Weighted clusters for a compass-type model on an eight-coordinated tetragonal net, K = (1, 0.8)

Spins 1/2 with Pauli matrices σ = (X, Y, Z) sit on an infinite eight-coordinated tetragonal net. Its 3D cell has two sites (A1, A2), and A2(0,0,1) is A2 shifted by (0,0,1) cells. Each cell's eight bonds form two symmetry classes:
class 1, K₁ = 1: x-bonds A1–A2(0,0,1), A1–A2(−1,0,−1), A1–A2(0,1,−1), A1–A2(−1,1,1) (making separate nets)
class 2, K₂ = 0.8: y-bonds A1–A2, A1–A2(−1,0,0), A1–A2(0,1,0), A1–A2(−1,1,0) (making sheets)
H = Σ K σᵞᵢσᵞⱼ counts each bond once. Here γ is the bond's own axis. Bound the ground-state energy per site, e.

Bounds are rounded outwards (lower ones down, upper ones up). Unless stated otherwise, gaps and percentages come from the printed numbers.

Let k₁, k₂ be the means of ⟨σᵞσᵞ⟩ over each class. Then e = 2k₁ + 1.6 k₂. A site's half of its bonds splits by axis into anticommuting sums, with norms (2, 1.6) at A1. Their squares add, so e ≥ −√(2² + 1.6²) ≥ −2.5613.

Any state bounds e from above. These repeat a unit along the given cell vectors, perhaps with commuting or disjoint gates on top, so that interval arithmetic can evaluate them on the infinite lattice.
optimized unit | repeated by | e ≤
two unentangled spins | (1,0,0) (0,1,0) (0,0,1) | −2 + 10⁻⁶
two spins with 8 commuting gates exp(−iθSᶻSᶻ), one a bond, in local axes | (1,0,0) (0,1,0) (0,0,1) | −2.0788
one 16-site cluster | (1,1,0) (1,−1,2) (1,−1,−2) | −2.0409
one 14-site cluster joined by two 4-site and two 3-site gates | (1,1,−2) (1,0,2) (1,−1,−1) | −2.0526

For Anderson's cluster bound, spread one cell's total couplings, 4 for k₁ and 3.2 for k₂, over the matching terms in a cluster, to make an operator W. Averaged over its symmetry copies, ⟨W⟩ = 2e in the ground state, so e ≥ λ/2 for its lowest eigenvalue λ. The weights can be tuned, and other terms added with weights that cancel over equivalent places, since neither changes that average. These are six of 49 clusters tried with tuned weights, each the best trade-off of bound and simplicity in its size range, except IV, picked as a weaker contrast:
I, a class-1 bond with three of its 14 neighbours: A1, A2(0,0,1), A1(0,0,1), A2(−1,0,0), A2(0,1,0)
II, A1 with five of its eight neighbours and one further site: A1, A2(−1,1,0), A2(−1,0,0), A2(0,1,0), A2(−1,1,1), A1(0,0,1), A2(0,0,1)
III, a square with five of its 22 neighbours: A1, A2, A1(0,0,−1), A2(−1,1,0), A2(−1,1,−1), A2(−1,0,−1), A2(0,1,−1), A1(−1,0,0), A1(0,1,0)
IV, A1 with four of its eight neighbours and four further sites: A1, A2, A2(−1,0,0), A2(0,1,0), A2(−1,1,0), A1(1,1,1), A1(1,−1,−1), A1(−1,1,−1), A1(−1,−1,1)
V, a class-1 bond with nine of its 14 neighbours: A1, A2(0,0,1), A1(0,0,1), A2(−1,1,1), A2(−1,0,0), A2(0,1,0), A2, A1(1,−1,0), A1(1,0,1), A1(0,−1,1), A1(1,−1,1)
VI, a class-1 bond with ten of its 14 neighbours and two further sites: A1, A2(0,0,1), A2, A1(0,0,1), A1(1,−1,0), A2(−1,1,1), A2(−1,1,0), A1(1,−1,1), A1(0,0,−1), A2(0,0,2), A2(−1,0,0), A2(0,1,0), A1(1,0,1), A1(0,−1,1)

The table has certified lower bounds on e, with the number of free weights in brackets. The gap is from a row's best bound to the best trial state's energy, relative to that energy's magnitude, 2.0788.
cluster | sites | bonds by class | equal weights | tuned weights | added pair terms | added four-site terms | gap | seconds
I | 5 | 3+3 | −2.3311 | −2.3196 (2) | −2.3196 (6) | −2.3110 (12) | 11% | 0.1
II | 7 | 4+5 | −2.2588 | −2.2440 (5) | −2.2394 (24) | −2.2394 (156) | 7.7% | 0.7
III | 9 | 6+7 | −2.2441 | −2.1945 (7) | −2.1886 (42) | not run | 5.3% | 0.9
IV | 9 | 4+4 | −2.5613 | none free | none free | none free | 23% | <0.1
V | 11 | 7+9 | −2.2109 | −2.1729 (10) | −2.1584 (78) | not run | 3.8% | 42
VI | 14 | 11+10 | −2.2473 | −2.1524 (7) | −2.1433 (57) | not run | 3.1% | 46
On VI, tuned weights close 56% of the gap from −2.2473 and added pair terms 5.4%. The 7 sites of II beat the 9 of IV by 0.3219.

Number the sites of VI from 1 to 14. Each row's terms share its weight evenly.
for | terms | equal weight | mean in a ground state of that W | tuned weight
k₁ | 1–2 | 4/11 | −0.612 | 1.67
k₁ | 1–6, 2–5 | 8/11 | −0.713 | 0.95
k₁ | 3–9, 4–10 | 8/11 | −0.892 | 0.15
k₁ | 3–13, 3–14, 4–11, 4–12 | 16/11 | −0.815 | 1.2
k₁ | 7–9, 8–10 | 8/11 | −0.901 | 0.03
k₂ | 1–3, 2–4 | 0.64 | −0.326 | 0.93
k₂ | 1–7, 2–8 | 0.64 | −0.403 | 0.48
k₂ | 1–11, 1–12, 2–13, 2–14 | 1.28 | −0.444 | 1.41
k₂ | 3–5, 4–6 | 0.64 | −0.358 | 0.38
Equal weights let k₁ be −0.901 on 7–9 but −0.612 on the equivalent 1–2. Tuning gives these two terms the weights 0.015 and 1.7, and both means become −0.837 in a mixture of the tuned W's lowest states. With these rounded weights, interval Cholesky factorization proves W ≥ −4.3048, so e ≥ −2.1524.

That optimum still tells apart operators that the lattice makes equivalent. Added terms equalize the sets (a), (b) and (c) in turn, each the best of up to four tried, using five of the 50 further free weights.
set | added terms | mean just before its turn | weight
(a) | Y₃Y₁₂, Y₄Y₁₃, Y₃Y₁₁, Y₄Y₁₄ | 0.234 | −0.18
(a) | Y₇Y₁₂, Y₈Y₁₃, Y₇Y₁₁, Y₈Y₁₄ | 0.330 | 0.18
(b) | X₁X₅, X₂X₆ | 0.837 | 0.03
(b) | X₄X₈, X₃X₇ | 0.808 | −0.28
(b) | X₁₁X₁₂, X₁₃X₁₄ | 0.859 | 0.25
(c) | Y₁Y₅, Y₂Y₆ | 0.221 | −0.11
(c) | Y₄Y₈, Y₃Y₇ | 0.258 | 0.07
(c) | Y₁₁Y₁₂, Y₁₃Y₁₄ | 0.250 | 0.04
The nine earlier weights are now 1.73, 1.12, 0.28, 1.01, −0.14, 0.88, 0.66, 1.29, 0.37. With this rounding, W ≥ −4.2878, so e ≥ −2.1439, a gain of 0.0085. With unrounded weights, the three steps bring 49%, 40% and 11% of the gain. The table's −2.1433 comes from a separate certificate, with all 57 free weights tuned to seven decimals.

The best lower bound is the table's entry for VI with added pair terms, whose certificate isn't printed. So −2.1433 ≤ e ≤ −2.0788, which is 0.0788 to 0.1433 below the unentangled state's −2. Diagonalizing 16 sites with periods (2,0,0) (0,2,0) (0,0,2) gives an uncertified −2.0964.
uncertified mean | optimum of cluster VI | best trial state | difference × coefficient in e
k₁ | −0.8421 | −0.9618 | −0.2394
k₂ | −0.2869 | −0.0971 | 0.3037
The last column adds up to 0.0643, which differs from cluster VI's gap of 0.0645 owing to rounding.

Retuning cluster V, without added terms, at other values of K₂ gives these bounds, beside its uncertified means:
K₂ | e ≥ | k₁ | k₂
0.2 | −2.0065 | −1.00 | −0.03
0.4 | −2.0297 | −0.98 | −0.09
0.6 | −2.0785 | −0.94 | −0.17
1 | −2.3660 | −0.54 | −0.64
1.2 | −2.6692 | −0.33 | −0.83
1.6 | −3.3835 | −0.20 | −0.93
Used as a trial state at another K₂, the original ground state has energy e + (2k₂)(K₂ − 0.8), which can't be below that row's bound. Since e ≤ −2.0788, K₂ = 1 gives k₂ ≥ (−2.3660 + 2.0788)/0.4 ≥ −0.718 and K₂ = 0.4 gives k₂ ≤ (−2.0297 + 2.0788)/(−0.8) ≤ −0.061.